Weighted clusters for the spin-1 bilinear-biquadratic model on a six-coordinated trigonal net, J = (1, 0.8), b = −2

Spins 1 sit on an infinite six-coordinated trigonal net. Its 3D cell has six sites (A1 to A6), and A2(0,−1,0) is A2 shifted by (0,−1,0) cells. Each cell's 18 bonds form two symmetry classes:
class 1, J₁ = 1: A1–A3, A1–A5, A2–A4, A2–A6, A3–A5, A4–A6 (making triangles)
class 2, J₂ = 0.8: A1–A2, A1–A2(0,−1,0), A1–A4(0,−1,1), A1–A4(−1,−1,1), A2–A3(1,0,0), A2–A3(1,0,−1), A3–A6(0,−1,1), A3–A6(−1,−1,1), A4–A5(1,0,0), A4–A5(1,0,−1), A5–A6, A5–A6(0,−1,0) (making a connected net)
H = Σ J [Sᵢ·Sⱼ + b (Sᵢ·Sⱼ)²] counts each bond once, with b = −2 and ħ = 1. Bound the ground-state energy per site, e.

Bounds are rounded outwards (lower ones down, upper ones up). Gaps and percentages come from the printed numbers.

Let c₁, c₂ be the means of ⟨S·S⟩ over each class and q₁, q₂ those of ⟨(S·S)²⟩ over each class. Then e = c₁ + 1.6 c₂ − 2q₁ − 3.2 q₂. One bond has S·S = −2, −1, 1 at total spin 0, 1, 2, with levels −10, −3, −1 in class 1; −8, −2.4, −0.8 in class 2. Term by term, e ≥ −10 − 2 × 8 = −26.0000.

Any state bounds e from above. These repeat a unit along the given cell vectors, perhaps with commuting or disjoint gates on top, so that interval arithmetic can evaluate them on the infinite lattice.
optimized unit | repeated by | e ≤
24 unentangled spins | (1,0,0) (1,−1,−1) (0,2,−2) | −10.7281
two 9-site clusters | (1,1,−3) (1,0,0) (0,1,0) | −11.6748
two 9-site clusters joined by six 3-site gates | (1,1,−3) (1,0,0) (0,1,0) | −12.0106

For Anderson's cluster bound, spread one cell's total couplings, 6 for c₁, 9.6 for c₂, −12 for q₁ and −19.2 for q₂, over the matching terms in a cluster, to make an operator W. Averaged over its symmetry copies, ⟨W⟩ = 6e in the ground state, so e ≥ λ/6 for its lowest eigenvalue λ. The weights can be tuned, and other terms added with weights that cancel over equivalent places, since neither changes that average. These are six of 50 clusters tried with tuned weights, each the best trade-off of bound and simplicity in its size range, except V, picked as a weaker contrast:
I, a class-2 bond with two of its ten neighbours: A1, A2, A5, A4(0,−1,1)
II, A1 with four of its six neighbours: A1, A3, A5, A2, A4(−1,−1,1)
III, A1 with its six neighbours: A1, A3, A5, A2, A4(−1,−1,1), A2(0,−1,0), A4(0,−1,1)
IV, a pentagon with three of its 18 neighbours: A1, A2, A1(0,1,0), A4(−1,0,1), A5, A3, A6, A3(1,0,0)
V, a pentagon with three of its 17 neighbours: A1, A2, A3(1,0,−1), A6(0,−1,0), A5, A3, A1(0,1,0), A5(0,−1,0)
VI, A1 with its six neighbours and three further sites: A1, A2(0,−1,0), A4(0,−1,1), A3(1,−1,0), A5(1,−1,0), A1(1,−1,0), A3, A5, A2, A4(−1,−1,1)

The table has certified lower bounds on e, with the number of free weights in brackets. The gap is from a row's best bound to the best trial state's energy, relative to 5.0773, that state's depth below the infinite-temperature energy −104/15.
cluster | sites | bonds by class | equal weights | tuned weights | added pair terms | added four-site terms | gap | seconds
I | 4 | 1+2 | −16.9366 | −16.9366 (2) | none free | none free | 97% | <0.1
II | 5 | 3+2 | −16.9226 | −15.3423 (2) | none free | none free | 66% | 0.1
III | 7 | 3+4 | −15.0007 | −13.7747 (4) | none free | none free | 35% | 0.2
IV | 8 | 4+6 | −15.5710 | −14.5556 (16) | −14.1982 (34) | −14.1824 (58) | 43% | 4
V | 8 | 3+6 | −15.6357 | −15.2282 (6) | −15.1663 (8) | none free | 62% | 0.9
VI | 10 | 6+6 | −15.4833 | −13.6680 (10) | −13.3568 (16) | not run | 27% | 32
On VI, tuned weights close 52% of the gap from −15.4833 and added pair terms 9.0%. The 7 sites of III beat the 8 of V by 1.3916.

Number the sites of III from 1 to 7. Each row's terms share its weight evenly.
for | terms | equal weight | mean in a ground state of that W | tuned weight
c₁ | 1–2, 1–3 | 4 | −0.035 | 1.7
c₁ | 2–3 | 2 | −1.916 | 4.3
c₂ | 1–4, 1–5 | 4.8 | −1.111 | 4.8
c₂ | 1–6, 1–7 | 4.8 | −1.111 | 4.8
q₁ | 1–2, 1–3 | −8 | 1.585 | −13.73
q₁ | 2–3 | −4 | 3.916 | 1.73
q₂ | 1–4, 1–5 | −9.6 | 2.449 | −9.6
q₂ | 1–6, 1–7 | −9.6 | 2.449 | −9.6
Equal weights let q₁ be 1.585 on 1–2 but 3.916 on the equivalent 2–3. Tuning gives these two terms the weights −6.9 and 1.7, and both means become 2.054 in a mixture of the tuned W's lowest states. For total Sᶻ = 1, 2, 3, 4, 5, W's lowest levels are −82.6540, −82.6540, −82.6540, −82.6451, −82.6420, and no other sector goes below the least of them. With these rounded weights, interval Cholesky factorization proves W ≥ −82.6540, so e ≥ −13.7757. The table's −13.7747 comes from a separate certificate, with the weights tuned to seven decimals.

The best lower bound is the table's entry for VI with added pair terms, whose certificate isn't printed. So −13.3568 ≤ e ≤ −12.0106, which is 1.2825 to 2.6287 below the unentangled state's −10.7281. Diagonalizing 12 sites with periods (1,−1,0) (0,1,1) (0,1,−1) gives an uncertified −12.8104.
uncertified mean | optimum of cluster VI | best trial state | difference × coefficient in e
c₁ | −0.5294 | −0.4793 | 0.0501
c₂ | −0.7607 | −0.2522 | 0.8136
q₁ | 2.1885 | 2.3554 | −0.3338
q₂ | 2.2604 | 2.0053 | 0.8163
The last column adds up to 1.3462, which is cluster VI's gap.

Retuning cluster III, without added terms, at other values of b gives these bounds, beside its uncertified means:
b | e ≥ | c₁ | c₂ | q₁ | q₂
−3.5 | −22.5787 | −0.53 | −0.83 | 2.21 | 2.32
−3 | −19.6256 | −0.54 | −0.89 | 2.16 | 2.33
−2.5 | −16.6897 | −0.54 | −0.95 | 2.11 | 2.34
−1.5 | −10.8867 | −0.56 | −1.07 | 1.98 | 2.35
−1 | −8.0357 | −0.57 | −1.13 | 1.90 | 2.35
0 | −2.5572 | −0.64 | −1.20 | 1.63 | 2.22
Used as a trial state at another b, the original ground state has energy e + (q₁ + 1.6 q₂)(b + 2), which can't be below that row's bound. Since e ≤ −12.0106, b = 0 gives q₁ + 1.6 q₂ ≥ (−2.5572 + 12.0106)/2 ≥ 4.726 and b = −3.5 gives q₁ + 1.6 q₂ ≤ (−22.5787 + 12.0106)/(−1.5) ≤ 7.046.